Barta's bound for the XXZ model on a polyhedron of 8 triangles and 2 quadrilaterals

For 8 spins 1/2, H = Σ (−SᵢˣSⱼˣ − SᵢʸSⱼʸ + 0.5 SᵢᶻSⱼᶻ) over 16 bonds: 1–2, 1–4, 1–6, 2–3, 2–4, 2–7, 2–8, 3–4, 3–7, 4–5, 4–6, 5–6, 5–7, 6–7, 6–8, 7–8. Bound the lowest energy E with total Sᶻ = 0, and the step from E to the lowest energy with Sᶻ = 1.

Bounds are rounded outwards (lower ones down, upper ones up) unless marked “about”. Errors and the step's range come from the printed bounds.

Every exchange element is −1/2, though the graph has odd loops, so E ≥ min Hψ/ψ for any ψ > 0 on the 70 configurations with 4 spins down. If a counts antiparallel bonds, ψ = 1 has Hψ/ψ = 2 − 0.75a. As a is at most 12 and averages 16×2×4×4/(8×7) = 64/7, −7 ≤ E ≤ −4.857.

Take ψ = tᵃ with t = 1.15. Exchanging an antiparallel bond's spins adds −½t^(the change in a) to the diagonal energy. The worst configuration at each a:
a | configurations | down spins of the worst | Hψ/ψ
12 | 4 | {2,4,6,7} | −1 − ½(12t⁻²) ≥ −5.537
10 | 36 | {1,2,5,7} | −0.5 − ½(10) ≥ −5.500
8 | 26 | {2,3,4,5} | −½(t⁴ + 4t² + 3) ≥ −5.020
6 | 4 | {1,2,3,4} | 0.5 − ½(6t⁴) ≥ −4.748
So E ≥ −5.537.

For comparison, a star of d bonds with Sᶻ = m has its lowest level at −Δ/4 − ½√((d+1)²/4 + (Δ² − 1)m²) if |m| ≤ (d − 1)/2, where Δ = 0.5 is the zz coupling. Its polarized states, at Δd/4, lie higher. H is half the sum of the stars of 3 and 5 bonds around every site, with the minima −0.125 − 4/4 and −0.125 − 6/4, so E ≥ ½(−4×1.125 − 4×1.625) = −5.5.

The eigenvector certifies −5.09728 ≤ E ≤ −5.09727. Barta's and Rayleigh's bounds, each optimized, with parameters counted after symmetry and errors relative to that upper end:
  tᵃ (1 parameter): −5.501 (7.9%) and −5.085 (0.24%)
  a factor per bond (3 parameters): −5.317 (4.3%) and −5.0923 (0.098%)
  + pairs at distance 2 (5 parameters): −5.215 (2.3%) and −5.0955 (0.035%)
Rayleigh's best t is about 1.181, and at its unrounded value Barta's bound is about −5.501.

With 3 spins down, such functions give [−4.741, −4.70331]. So by them alone the step lies between −4.741 + 5.0955 = 0.3545 and −4.70331 + 5.215 = 0.51169. That sector's eigenvector certifies [−4.70400, −4.70399], and the two eigenvectors narrow the difference to [0.39327, 0.39329].